Classical Heisenberg spins on the 1/5-depleted square lattice, with J₁, J₁′, J₂, J₂′ and J₃′

The infinite 1/5-depleted square lattice consists of the integer points (x, y) with x + 2y not divisible by 5, with metric R² = x² + y². Each site has a classical unit vector S in three dimensions, and H = Σ J Sᵢ·Sⱼ, counting each pair once, with couplings labelled by symmetry class.

class | R² | example | pairs per site
1 | 1 | (1,0) to (2,0) | 1
1′ | 1 | (0,1) to (1,1) | 1/2
2 | 2 | (1,0) to (0,1), ends share no class-1 neighbours | 1
2′ | 2 | (1,0) to (2,1), ends share 2 class-1 neighbours | 1/2
3′ | 4 | (−1,0) to (1,0), no site at its midpoint | 1/2

Bound the ground-state energy per site, E₀, for (J₁, J₁′, J₂, J₂′, J₃′) = (−3, 2, 2, 1, 1), (3, 2, 1, 3, 3), (3, 3, 2, 1, 1) and (3, −2, 1, 1, −1).

Decimal bounds are rounded outwards (lower ones down, upper ones up). Gaps come from the printed bounds.

The Luttinger–Tisza method relaxes |S| = 1 on every site to ⟨|S|²⟩ = 1 on average. The energy is then a quadratic form in Fourier modes, so E₀ ≥ min λ(k), where λ is the lowest eigenvalue of Λ = ½ Σ J e^(ik·r), summed over the separations r from one sublattice to another. Here k·r = ux + vy, and the sublattices are those of (0,1), (0,2), (1,0) and (1,1). The nonzero upper entries are
Λ₁₂ = Λ₃₄ = (1/2)J₁ e^(iv) + (1/2)J₂ e^(i(−u−v))
Λ₁₃ = Λ₂₄ = (1/2)J₁ e^(−iu) + (1/2)J₂ e^(i(u−v))
Λ₁₄ = (1/2)J₁′ e^(iu) + (1/2)J₂′ e^(i(−u+v)) + (1/2)J₃′ e^(−2iv)
Λ₂₃ = (1/2)J₁′ e^(iv) + (1/2)J₂′ e^(i(−u−v)) + (1/2)J₃′ e^(2iu)

Symmetric points of the zone, with some exact eigenvalues, are:
k₁ = (0°, 0°): (−J₁′ − J₂′ − J₃′)/2 (×2), (J₁′ + J₂′ + J₃′ − 2J₁ − 2J₂)/2, (2J₁ + J₁′ + 2J₂ + J₂′ + J₃′)/2
k₂ = (36°, 72°)
k₃ = (108°, 36°): (J₁′ − J₂′ − J₃′)/2 (×2), (2J₁ − J₁′ − 2J₂ + J₂′ + J₃′)/2, (2J₂ + J₂′ + J₃′ − 2J₁ − J₁′)/2

For (−3, 2, 2, 1, 1), in terms of each class's mean C = ⟨Sᵢ·Sⱼ⟩, the energy per site is E = −3C₁ + C₁′ + 2C₂ + (1/2)C₂′ + (1/2)C₃′ ≥ −7. A squared sum of the spins a, b, c, … of a cluster is never negative, and averaging it over the cluster's symmetry images constrains these means. Brackets give the classes of its pairs. Elaborate squares can do better than simple ones, but are listed only where they match the best bound from λ.
On the right triangle a (1,0), b (2,0), c (1,1) [ab, ac in class 1; bc in 2′], ⟨|2a − b − c|²⟩ = 6 − 8C₁ + 2C₂′, so L₁ = 3 − 4C₁ + C₂′ ≥ 0.
On the right triangle a (−1,0), b (1,0), c (0,1) [ac, bc in 2; ab in 3′], ⟨|a + b + 2c|²⟩ = 6 + 8C₂ + 2C₃′, so L₂ = 3 + 4C₂ + C₃′ ≥ 0. So E + 5 = (1/2)L₁ + (1/2)L₂ + (1 − C₁) + (1 + C₁′) ≥ 0.
In floating point, λ = −2, −3.1623, −5 at the symmetric points. The least found is −5, at k₃.
Collinear spins at azimuth k·r + φ on the site at r (one φ for each sublattice), with k = (108°, 36°), φ = (0°, −36°, 108°, 72°), all at polar angle 90° (as whenever none is given), have C = (1, −1, −1, 1, 1) and E = −5. So E₀ = −5. Relative to the size of the upper bound, the gaps were 40% (bonds) and 0 (squares). The lower bound used only ⟨|S|²⟩ = 1, so it holds for every mode. The uniform mode has eigenvalue 1, so at magnetization M, E ≥ −5 + 6M², and a field h ≥ 12, which adds −hM, saturates the spins.

For (3, 2, 1, 3, 3), E = 3C₁ + C₁′ + C₂ + (3/2)C₂′ + (3/2)C₃′ ≥ −8.
On the square a (0,−1), b (−1,0), c (1,0), d (0,1) [ab, ac, bd, cd in 2; ad, bc in 3′], ⟨|a + b + c + d|²⟩ = 4 + 8C₂ + 4C₃′, so L₃ = 1 + 2C₂ + C₃′ ≥ 0.
On the square a (1,0), b (2,0), c (1,1), d (2,1) [ab, ac, bd, cd in 1; ad, bc in 2′], ⟨|a + b + c + d|²⟩ = 4 + 8C₁ + 4C₂′, so L₄ = 1 + 2C₁ + C₂′ ≥ 0. So E + 4 = (1/2)L₃ + (3/2)L₄ + (1 + C₁′) + (1 + C₃′) ≥ 0.
Here λ = −4, −3.1623, −2 at the symmetric points. The least found is −4, at k₁.
Collinear spins with k = (0°, 0°), φ = (0°, 180°, 0°, 180°) have C = (0, −1, 0, −1, −1) and E = −4. So E₀ = −4. The gaps were 100% (bonds) and 0 (squares).

For (3, 3, 2, 1, 1), E = 3C₁ + (3/2)C₁′ + 2C₂ + (1/2)C₂′ + (1/2)C₃′ ≥ −15/2.
On (1,0), (0,1), (1,1) [ac in 1; bc in 1′; ab in 2], L₅ = ⟨|a + b + c|²⟩ = 3 + 2C₁ + 2C₁′ + 2C₂ ≥ 0. So E + 15/4 = (1/4)L₃ + (1/2)L₄ + (3/4)L₅ + (1/2)(1 + C₁) + (1/4)(1 + C₃′) ≥ 0.
Here λ = −5/2, −3.3541, −3/2 at the symmetric points. The least found is −3.3541, at k₂. A grid of N steps along each reciprocal period misses at most B(2π/N)²/8, where B sums bounds on Λ's second derivatives in those phases. With B = 12/5, the grids N = 8, 64, 8192 (refined only where needed, in interval arithmetic) each have the least λ = −3.3541, and so prove E₀ ≥ −3.54, −3.3570, −3.3542, in 0.1 s.
Coplanar spins with k = (31.3°, 37.2°), φ = (0°, −177°, −108.5°, 74.5°) have C = (−0.7638, −0.2714, −0.4139, 0.5834, 0.1713) and E ≤ −3.1489. Coplanar spins, optimized in the 16-site cell with periods (4,−2), (2,4) (directions not listed), have C = (−0.8944, −0.4473, 0, 1, −1) and E ≤ −3.3541. So −3.3542 ≤ E₀ ≤ −3.3541. The gaps were 124% (bonds), 12% (squares) and 0.0030% (Luttinger–Tisza, all from the grid and rounding).

For (3, −2, 1, 1, −1), E = 3C₁ − C₁′ + C₂ + (1/2)C₂′ − (1/2)C₃′ ≥ −6. Better, E + 5 = (1/2)L₄ + 2(1 + C₁) + (1 − C₁′) + (1 + C₂) + (1/2)(1 − C₃′) ≥ 0.
Here λ = −5, −2.4142, −1 at the symmetric points. The least found is −5, at k₁.
Collinear spins with k = (0°, 0°), φ = (0°, 180°, 180°, 0°) have C = (−1, 1, −1, 1, 1) and E = −5. So E₀ = −5. The gaps were 20% (bonds) and 0 (squares).